Free energy of a mixed-spin Heisenberg cluster of six sites

Quantum spins a, b, e, f of size 1 and c, d of size 2 have H = ΣJ S·S′ = −2 (a·c + b·d + c·e + c·f + d·e + d·f). With ħ and Boltzmann's constant 1, bound F = −T ln Z at T = 5.

Bounds are rounded outwards (lower ones down, upper ones up), and the gaps between them come from the printed numbers.

There are 3⁴ × 5² = 2025 states. With X = S(S + 1) = 2 and 6, the means mₙ of Hⁿ over them are m₁ = 0, m₂ = ΣJ²XX′/3 = (6×4×2×6)/3 = 96 and, with no triangles, m₃ = −ΣJ³XX′/6 = −(−6×8×2×6)/6 = 96. Exact integer traces give the next ones as 26368, 255104/3, 33025024/3, 638156288/9.

Adding angular momenta, −2 c·(a + e + f) ≥ −12 and −2 d·(b + e + f) ≥ −12, so H ≥ −24. Likewise −2 c·(a + e + f) ≤ 16 and −2 d·(b + e + f) ≤ 16, so H ≤ 32.

Z/2025 is the mean over the spectrum of φ(x) = exp(−(1/5)x), whose derivatives alternate in sign. A Gauss, Radau or Lobatto rule replaces the spectrum by a few weighted nodes with the same first K moments. It fixes none, one or both of those two ends as nodes, and the others are the roots of an orthogonal polynomial. By Hermite's remainder it overestimates Z if it has a node at −24, and otherwise underestimates it.
K = 2: Radau gives (1/7) φ(−24) + (6/7) φ(4) ≈ 17.359 + 0.385, so F ≥ −52.447.
   Radau gives (32/35) φ(−3) + (3/35) φ(32) ≈ 1.6659 + 0.0001, so F ≤ −40.618.
K = 3: Lobatto gives (16/175) φ(−24) + (672/775) φ(1) + (9/217) φ(32) ≈ 11.11 + 0.71 + 7×10⁻⁵, so F ≥ −50.416.
   Gauss, from the roots of x² − x − 96, gives 0.5255 φ((1 − √385)/2) + 0.4745 φ((1 + √385)/2) ≈ 3.383 + 0.060, so F ≤ −44.248.
K = 4: Radau, from the roots of 63x² − 596x − 3916, gives 0.045677 φ(−24) + 0.66303 φ(−4.4640) + 0.2913 φ(13.92) ≈ 5.5502 + 1.6191 + 0.0180, so F ≥ −47.929.
   Radau, from the roots of 84x² + 449x − 6465, gives 0.37796 φ(−11.844) + 0.6050 φ(6.498) + 0.01703 φ(32) ≈ 4.038 + 0.165 + 3×10⁻⁵, so F ≤ −45.245.
K = 5: Lobatto, from the roots of 31143x² − 99428x − 2131004, gives 0.033405 φ(−24) + 0.53961 φ(−6.8283) + 0.4175 φ(10.02) + 0.009443 φ(32) ≈ 4.0591 + 2.1144 + 0.0563 + 2×10⁻⁵, so F ≥ −47.214.
   Gauss, from the roots of 1599x³ − 4636x² − 434556x + 291552, gives 0.201822 φ(−15.4521) + 0.6462 φ(0.6673) + 0.1520 φ(17.68) ≈ 4.4373 + 0.5655 + 0.0044, so F ≤ −46.121.
K = 6: Radau, from the roots of x³ − 15.047x² − 156.84x + 937.45, gives 0.02311 φ(−24) + 0.36088 φ(−10.003) + 0.5314 φ(4.578) + 0.08457 φ(20.47) ≈ 2.808 + 2.668 + 0.213 + 0.001, so F ≥ −46.761.
   Radau, from the roots of x³ + 6.018711x² − 224.0984x − 504.0353, gives 0.1364113 φ(−17.29245) + 0.59898 φ(−2.1684) + 0.25918 φ(13.442) + 0.005431 φ(32) ≈ 4.33365 + 0.92418 + 0.01762 + 0.00001, so F ≤ −46.381.

Twenty traces took 3 s. Gaps are relative to −T ln 2025 − F, which is 8.52 at the last row's midpoint, and some odd K are skipped.
K | F ≥ | F ≤ | gap
6 | −46.761 | −46.381 | 4.5%
7 | −46.649 | −46.528 | 1.4%
8 | −46.602 | −46.567 | 0.41%
9 | −46.5915 | −46.5826 | 0.10%
10 | −46.5882 | −46.5860 | 0.026%
12 | −46.587313 | −46.587219 | 0.0011%
14 | −46.5872760 | −46.5872727 | 3.9×10⁻⁵%

The susceptibility has χT = tr M²e^(−H/T)/Z, with M = ΣSᶻ. The same rules bound that trace, on the spectrum weighted by M², and it is divided by the opposite bound on Z. The mean of M² over all states is ΣX/3 = 20/3, that of M²H is (2/9)ΣJXX′ = −32, and higher powers of H give 2336/3, −25984/3, 2058112/9, −29727232/9. With K = 12:
T | F ≥ | F ≤ | χT ≥ | χT ≤
20 | −154.621 | −154.620 | 8.437 | 8.438
10 | −80.721 | −80.720 | 10.494 | 10.495
5 | −46.588 | −46.587 | 14.717 | 14.718
5/2 | −32.85 | −32.82 | 19.86 | 20.06
5/4 | −27.89 | −27.63 | 20.10 | 26.92